Building Bazley's bound for ¹Σ⁺, ³Σ⁺ and ³Π in BH₂⁵⁺ (line with spacings R and 3R/2, R = 1 bohr)

Two electrons move in the continuum around fixed nuclei: H(1), B and H(2) lie on a line in that order, with spacings R and 3R/2, where R = 1. In atomic units Ĥ = h₁ + h₂ + 1/r₁₂, with h = −∇²/2 − 1/r_H(1) − 5/r_B − 1/r_H(2). Energies omit the nuclear repulsion, 5/1 + 5/1.5 + 1/2.5 ≈ 8.733. The point group is C∞v, of whose rotations about the z axis only multiples of 45° are used to sort the states. In each of the sectors ¹Σ⁺ (totally symmetric), ³Σ⁺ and ³Π (transforming like x), the levels are E₀ ≤ E₁ ≤ …, with each multiplet counted once. Which configurations carry the lower bound on E₀?

Bounds are rounded outwards (lower ones down, upper ones up). Gaps and percentages come from the printed numbers.

The states of h below −2.1 are counted by the eigenvalues above 1 of its Birman–Schwinger kernel. Expanding that in 1518 Sturmians, with a bound on the rest, shows that eigenvalue number 15 is at most 0.909, so there are only 14: 6×σ + 3×π + δ. Gaussian orbitals |i⟩ approximate those, and 7×σ + 3×π + δ more, marked °, allow for correlation. Bounds on their residuals prove h ≥ Σ eᵢ|i⟩⟨i| − 2.1(1 − P), where P projects on all 29. These are the main ones used below, with their radius about the centre of charge, their mean inverse distance from each kind of centre (which shows where they sit) and their e:

orbital | √⟨r²⟩ | ⟨1/r_H(1)⟩ | ⟨1/r_B⟩ | ⟨1/r_H(2)⟩ | e
1σ | 0.355 | 1.01 | 5.00 | 0.67 | −14.170
2σ | 1.07 | 1.61 | 1.31 | 0.58 | −5.149
3σ | 1.20 | 0.68 | 1.28 | 0.99 | −4.662
1π | 1.02 | 0.83 | 1.33 | 0.60 | −4.539
4σ | 1.6 | 0.70 | 0.78 | 1.09 | −2.972
2π | 1.8 | 0.66 | 0.69 | 0.62 | −2.567
5σ | 2.0 | 0.75 | 0.76 | 0.56 | −2.512
6σ | 2.4 | 0.57 | 0.67 | 0.43 | −2.298
3π | 2.3 | 0.52 | 0.66 | 0.43 | −2.278
7σ° | 1.8 | 1.05 | 0.87 | 1.46 | −1.261
8σ° | 1.6 | 1.39 | 1.02 | 0.83 | −0.995
4π° | 1.9 | 0.68 | 0.95 | 0.49 | −0.859
10σ° | 1.9 | 1.30 | 1.03 | 0.50 | −0.711
2δ° | 1.2 | 0.81 | 1.49 | 0.58 | −0.143
6π° | 0.70 | 0.98 | 3.36 | 0.65 | 4.663
13σ° | 0.60 | 1.02 | 8.07 | 0.67 | 9.666

Without repulsion a configuration has its bare energy, the sum of its e. A state with an electron outside P is only known to lie above −14.170 − 2.1 = −16.270, a ceiling on every bound from these orbitals. Bazley's projection restores part of the repulsion: by Cauchy–Schwarz, 1/r₁₂ is at least the operator that is (Q r₁₂ Q)⁻¹ on a set Q of configurations and 0 elsewhere, so that replacement lowers every level. A bound is set either by an eigenvalue of the matrix inside Q or by something left outside. Q starts from the lowest configuration. Each later step adds the lowest one outside if that holds the bound down, and otherwise the one that gains most at that step. The first few give a certificate: with their bare energies D on a diagonal and a rounded matrix M ≥ Q r₁₂ Q, completing squares in D + M⁻¹ − x leaves as many negative ones as there are eigenvalues below x. That is done with the exact M⁻¹ and shown rounded, without terms under 0.0005, and rounding M and x can leave it a little below the table's row for the same configurations. The conclusions use each table's last row, and not these short certificates.

¹Σ⁺ has 13·14/2 (σ⊗σ) + 6·7/2 (π⊗π) + 2·3/2 (δ⊗δ) = 115 configurations. From above, 128 correlated Gaussians give −25.3691, which leaves 2.9709 to recover from bare (1σ)².

added to Q | its bare energy | bound set by | E₀ ≥ | recovered
(1σ)² | −14.170 − 14.170 = −28.340 | Q's matrix | −26.056 | 76.9%
1σ 3σ | −14.170 − 4.662 = −18.832 | Q's matrix | −25.996 | 78.9%
1σ 13σ° | −14.170 + 9.666 = −4.504 | Q's matrix | −25.929 | 81.2%
1σ 10σ° | −14.170 − 0.711 = −14.881 | Q's matrix | −25.894 | 82.3%
1σ 6σ | −14.170 − 2.298 = −16.468 | Q's matrix | −25.837 | 84.3%
1σ 2σ | −14.170 − 5.149 = −19.319 | Q's matrix | −25.807 | 85.3%
1σ 8σ° | −14.170 − 0.995 = −15.165 | Q's matrix | −25.790 | 85.8%
all 115 |  | Q's matrix | −25.570 | 93.2%

For the first three, with x = −25.931:

rows of M | rows of M⁻¹, to four decimals | diagonal of D + M⁻¹ − x
0.438  −0.121  −0.075 | 2.4257  0.2741  0.3904 | 0.0167
−0.121  1.176  −0.074 | 0.2741  0.8890  0.1667 | 7.9880
−0.075  −0.074  0.518 | 0.3904  0.1667  2.0108 | 23.4378

The quadratic form is about 23.438(v₃ + 0.017v₁ + 0.007v₂)² + 7.987(v₂ + 0.034v₁)² + 0.0010v₁². Outside Q nothing is below 1σ 2σ at −19.319, so E₀ ≥ −25.931, against the table's −25.929.

³Σ⁺ has 13·12/2 (σ⊗σ) + 6·5/2 (π⊗π) + 2·1/2 (δ⊗δ) = 94 configurations. From above, 256 correlated Gaussians give −18.2210, which leaves 1.0980 to recover from bare 1σ 2σ.

added to Q | its bare energy | bound set by | E₀ ≥ | recovered
1σ 2σ | −14.170 − 5.149 = −19.319 | 1σ 3σ | −18.832 | 44.4%
1σ 3σ | −14.170 − 4.662 = −18.832 | Q's matrix | −18.352 | 88.1%
1σ 5σ | −14.170 − 2.512 = −16.682 | Q's matrix | −18.327 | 90.3%
1σ 7σ° | −14.170 − 1.261 = −15.431 | Q's matrix | −18.317 | 91.3%
1σ 10σ° | −14.170 − 0.711 = −14.881 | Q's matrix | −18.310 | 91.9%
1σ 6σ | −14.170 − 2.298 = −16.468 | Q's matrix | −18.300 | 92.8%
2σ 3σ | −5.149 − 4.662 = −9.811 | Q's matrix | −18.292 | 93.5%
all 94 |  | Q's matrix | −18.232 | 99.0%

For the first three, with x = −18.328:

rows of M | rows of M⁻¹, to four decimals | diagonal of D + M⁻¹ − x
1.034  −0.018  −0.260 | 1.0027  0.0316  0.1392 | 0.0117
−0.018  1.198  −0.142 | 0.0316  0.8432  0.0672 | 0.3392
−0.260  −0.142  1.905 | 0.1392  0.0672  0.5489 | 2.1949

The quadratic form is about 2.195(v₃ + 0.063v₁ + 0.031v₂)² + 0.337(v₂ + 0.081v₁)² + 0.0006v₁². Outside Q nothing is below 1σ 4σ at −17.142, so E₀ ≥ −18.328, against the table's −18.327.

³Π has 13·6 (σ⊗π) + 6·2 (π⊗δ) = 90 configurations. From above, 256 correlated Gaussians give −17.5844, which leaves 1.1246 to recover from bare 1σ 1π.

added to Q | its bare energy | bound set by | E₀ ≥ | recovered
1σ 1π | −14.170 − 4.539 = −18.709 | Q's matrix | −17.723 | 87.7%
1σ 3π | −14.170 − 2.278 = −16.448 | Q's matrix | −17.691 | 90.5%
1σ 4π° | −14.170 − 0.859 = −15.029 | Q's matrix | −17.660 | 93.3%
1σ 6π° | −14.170 + 4.663 = −9.507 | Q's matrix | −17.650 | 94.2%
3σ 1π | −4.662 − 4.539 = −9.201 | Q's matrix | −17.643 | 94.8%
3σ 6π° | −4.662 + 4.663 = 0.001 | Q's matrix | −17.641 | 95.0%
2δ° 6π° | −0.143 + 4.663 = 4.520 | Q's matrix | −17.639 | 95.1%
all 90 |  | Q's matrix | −17.596 | 99.0%

For the first three, with x = −17.663:

rows of M | rows of M⁻¹, to four decimals | diagonal of D + M⁻¹ − x
1.015  −0.305  −0.171 | 1.0797  0.2094  0.1875 | 0.0337
−0.305  2.135  −0.628 | 0.2094  0.5666  0.2323 | 1.7816
−0.171  −0.628  1.686 | 0.1875  0.2323  0.6987 | 3.3327

The quadratic form is about 3.333(v₃ + 0.056v₁ + 0.070v₂)² + 1.765(v₂ + 0.111v₁)² + 0.0014v₁². Outside Q nothing is below 1σ 2π at −16.737, so E₀ ≥ −17.663, against the table's −17.660.

Taking out of the full Q every configuration with an orbital of one symmetry lowers the bounds by:

orbitals | ¹Σ⁺ | ³Σ⁺ | ³Π
σ | 2.770 (to bare (1σ)²) | 1.087 (to bare 1σ 2σ) | 1.113 (to bare 1σ 1π)
π | 0.087 | 0.011 | 1.113 (to bare 1σ 1π)
δ | 0.001 | under 0.001 | 0.012

The full bounds took 13 s. In the vector that attains each (uncertified), the slack comes from the projected repulsion and from replacing h by e. Those two parts reach from the unrounded bound up to that vector's own true energy, and so need not add up to the gap to the Gaussians' upper bound. That gap is also given relative to the ionization energy (the ion's ground energy, from a separate trial function, less this level's upper bound: −14.168 + 25.369 = 11.201 for ¹Σ⁺, −14.168 + 18.221 = 4.053 for ³Σ⁺, −14.168 + 17.584 = 3.416 for ³Π).

sector | leading weights | true − projected repulsion | ⟨h₁ + h₂⟩ − bare | gap
¹Σ⁺ | (1σ)² 0.992, 1σ 3σ 0.0035 | 2.8805 − 2.6741 = 0.2064 | 0.0084 | 0.2009 (1.8%)
³Σ⁺ | 1σ 2σ 0.981, 1σ 5σ 0.0087, 1σ 3σ 0.0042 | 1.0469 − 1.0394 = 0.0075 | 0.0045 | 0.0110 (0.27%)
³Π | 1σ 1π 0.977, 1σ 3π 0.017, 1σ 4π° 0.0035 | 1.0613 − 1.0520 = 0.0093 | 0.0045 | 0.0116 (0.34%)